The order of the low levels of two electrons on six charges 1/2 (regular hexagon, R = 3 bohr)

Two electrons move in the continuum around fixed point charges: X(1), X(2), X(3), X(4), X(5) and X(6) go round a regular hexagon of side R, where R = 3. In atomic units Ĥ = h₁ + h₂ + 1/r₁₂, with h = −∇²/2 − (1/2)/r_X(1) − (1/2)/r_X(2) − (1/2)/r_X(3) − (1/2)/r_X(4) − (1/2)/r_X(5) − (1/2)/r_X(6). Energies omit the Coulomb energy among the centres, 6·(1/4)/3 + 6·(1/4)/5.196 + 3·(1/4)/6 ≈ 0.914. The point group is D6h, with X(1) at (3.00, 0, 0) and the others placed by symmetry. Levels are numbered 1¹A₁g, 2¹A₁g, … in each sector. How much of their order can be proved?

Bounds are rounded outwards (lower ones down, upper ones up). Gaps come from the printed numbers.

The states of h below −0.246 are counted by the eigenvalues above 1 of its Birman–Schwinger kernel. Expanding that in 1224 Sturmians, with a bound on the rest, shows that eigenvalue number 24 is at most 0.968, so there are only 23: 4×a₁g + 3×e₁u + 3×a₂u + 2×e₂g + e₁g + b₁u + b₂u + e₂u. Gaussian orbitals |i⟩ approximate those, and e₁g + 2×a₁g + e₁u + b₁u + b₂u more allow for correlation. Bounds on their residuals prove h ≥ Σ eᵢ|i⟩⟨i| − 0.246(1 − P), where P projects on all 31. These are the main ones used below, with their radius about the centre of charge and their e:

orbital | √⟨r²⟩ | e
1a₁g | 2.93 | −0.8350
1e₁u | 3.50 | −0.6997
1a₂u | 3.99 | −0.5180
1e₂g | 4.16 | −0.5178
2a₁g | 4.8 | −0.4520

Without repulsion a configuration has its bare energy, the sum of its e. A state with an electron outside P is only known to lie above −0.8350 − 0.246 = −1.0810, a ceiling on every bound from these orbitals. Bazley's projection restores part of the repulsion: by Cauchy–Schwarz, 1/r₁₂ is at least the operator that is (Q r₁₂ Q)⁻¹ on a set Q of configurations and 0 elsewhere, so that replacement lowers every level. Here Q holds all 961 products, and the true Ĥ in the same space gives upper bounds (33 s). Each gap is relative to the level's distance below the one-electron ion at −0.835.

level | leading configuration (uncertified) | its bare energy | lower | upper | gap
1¹A₁g | (1a₁g)² 86% | −0.8350 − 0.8350 = −1.6700 | −1.400 | −1.396 | 0.71%
1³E₁u | 1a₁g 1e₁u 96% | −0.8350 − 0.6997 = −1.5347 | −1.328 | −1.325 | 0.61%
1¹E₁u | 1a₁g 1e₁u 83% | −0.8350 − 0.6997 = −1.5347 | −1.231 | −1.224 | 1.8%
1¹E₂g | (1e₁u)² 63% | −0.6997 − 0.6997 = −1.3994 | −1.204 | −1.202 | 0.54%
1³A₂g | (1e₁u)² 96% | −0.6997 − 0.6997 = −1.3994 | −1.177 | −1.174 | 0.88%
1³A₂u | 1a₁g 1a₂u 92% | −0.8350 − 0.5180 = −1.3530 | −1.145 | −1.141 | 1.3%
1³E₂g | 1a₁g 1e₂g 93% | −0.8350 − 0.5178 = −1.3528 | −1.139 | −1.133 | 2.0%
2¹A₁g | (1e₁u)² 69% | −0.6997 − 0.6997 = −1.3994 | −1.118 | −1.107 | 4.0%
1¹A₂u | 1a₁g 1a₂u 82% | −0.8350 − 0.5180 = −1.3530 | −1.117 | −1.110 | 2.5%
1³A₁g | 1a₁g 2a₁g 83% | −0.8350 − 0.4520 = −1.2870 | −1.097 | −1.094 | 1.2%

The same calculation puts every other level at −1.081 or above, so exactly 3·1 + 2·2 + 3·3 + 2·6 = 28 states lie lower, counting each level's spin and spatial degeneracy. The proved order is 1¹A₁g < 1³E₁u < 1¹E₁u < 1¹E₂g < 1³A₂g < 1³A₂u < 1³E₂g < {2¹A₁g, 1¹A₂u} < 1³A₁g, with overlapping enclosures in braces. Repulsion puts 1³E₂g below 2¹A₁g, although 1a₁g 1e₂g starts 0.0466 above (1e₁u)².

Separate Temple–Lehmann bounds with correlated Gaussians narrow 1¹A₁g to [−1.3969159, −1.3969017], 1³E₁u to [−1.3259422, −1.3258910] and 1¹E₁u to [−1.226148, −1.225953].

Where one configuration makes up at least half of both a triplet and a singlet of the same symmetry, the best of these enclosures test Hund's rule. The means are those of the pure configuration in each spin:

configuration | levels | ⟨r₁₂⟩ | ⟨1/r₁₂⟩ | singlet − triplet | lower level
1a₁g 1e₁u | 1³E₁u, 1¹E₁u | 5.04, 3.40 | 0.223, 0.384 | [0.0997430, 0.0999892] | triplet
1a₁g 1a₂u | 1³A₂u, 1¹A₂u | 4.95, 4.29 | 0.232, 0.295 | [0.024, 0.035] | triplet